The transverse-field Ising model on a sawtooth ring of 4 triangles, at Γ = 2

With Pauli matrices on 8 sites, H = C − Γ Σ Xᵢ and C = Σ J ZᵢZⱼ over 12 bonds:
J = 1 on 1–2, 1–3, 1–7, 1–8, 2–3, 3–4, 3–5, 4–5, 5–6, 5–7, 6–7, 7–8
Bound the lowest energy E₀.

Bounds are rounded outwards (lower ones down, upper ones up), and the values g(b) are rounded down before they are summed. Errors come from the printed bounds.

C is least, −4, in 82 configurations, such as {1,5} down, which frustrates 2–3, 3–4, 6–7, 7–8. So −4 − 8×2 = −20 ≤ E₀ ≤ −16, the energy with every X = 1. Give each site half of its bonds' energy, of size at most ½Σ|J|. Xᵢ anticommutes with that, so E₀ ≥ −4×√(2² + 1²) − 4×√(2² + 2²) ≥ −20.258. That ignores frustration. Sharing out only 0.45C, and bounding the rest by C's minimum, E₀ ≥ −0.55×4 − 4×√(2² + 0.45²) − 4×√(2² + 0.9²) ≥ −19.173.

No off-diagonal element is positive, so E₀ ≥ min Hψ/ψ over configurations, for any ψ > 0 (Barta). Take ψ = r^(C/2) with r = 0.82. If flipping site i raises C by 2bᵢ, then Hψ/ψ = Σ g(bᵢ) with g(b) = −b/2 − 2×0.82ᵇ, which is at least −2.905 at b = 4, −2.345 at 2, −2 at 0, −1.975 at −2, −2.424 at −4. The worst configuration at each value of C:
C | configurations | down spins of the worst | Hψ/ψ
−4 | 82 | {1,5} | 2g(4) + 6g(0) ≥ −17.81
0 | 104 | {1,4} | g(4) + g(2) + 3g(0) + 3g(−2) ≥ −17.175
4 | 60 | {1} | g(4) + 2g(0) + 4g(−2) + g(−4) ≥ −17.229
8 | 8 | {2} | g(2) + 5g(−2) + 2g(−4) ≥ −17.068
12 | 2 | {} | 4g(−2) + 4g(−4) ≥ −17.596
So Barta's bound is E₀ ≥ −17.81.

The eigenvector certifies −17.19354 ≤ E₀ ≤ −17.19353. It has mean X ≈ 0.94, and weight ≈ 0.62 on the 82 minima of C. Optimized Barta and Rayleigh bounds, with sizes counted after symmetry, and errors from that upper end relative to the 1.19353 that it gains below −16:
  log ψ ∝ C (1 parameter): −17.794 (50%) and −17.1841 (0.79%)
  a weight per bond (2 parameters): −17.672 (40%) and −17.1846 (0.75%)
  + ZᵢZⱼ at distance 2 (5 parameters): −17.279 (7.2%) and −17.19321 (0.027%)
  + all ZᵢZⱼ (6 parameters): −17.276 (6.9%) and −17.19333 (0.017%)
  + any function of each bᵢ (8 parameters): −17.207 (1.1%) and −17.19352 (<0.01%)
Minimizing ⟨H⟩ subject only to ⟨O†O⟩ ≥ 0 needs no enumeration. It gives −17.253 (5.0%; 20 moments) with O spanned by 1 and single Paulis, −17.253 (5.0%; 37 moments) with bond ZZ too and −17.19377 (0.020%; 185 moments, 0.2 s) with all bond strings.

The two simple lower bounds at other fields, each retuned, with wC shared out among the sites and the rest bounded by C's minimum:
Γ | w | anticommutation ≥ | r | Barta ≥ | E₀ ≤
0.25 | 0.05 | −5.90 | 0.52 | −5.54 | −5.25
1 | 0.2 | −11.59 | 0.721 | −10.55 | −9.92
3 | 0.65 | −26.76 | 0.866 | −25.38 | −24.85
10 | 1 | −81.00 | 0.9531 | −80.51 | −80.28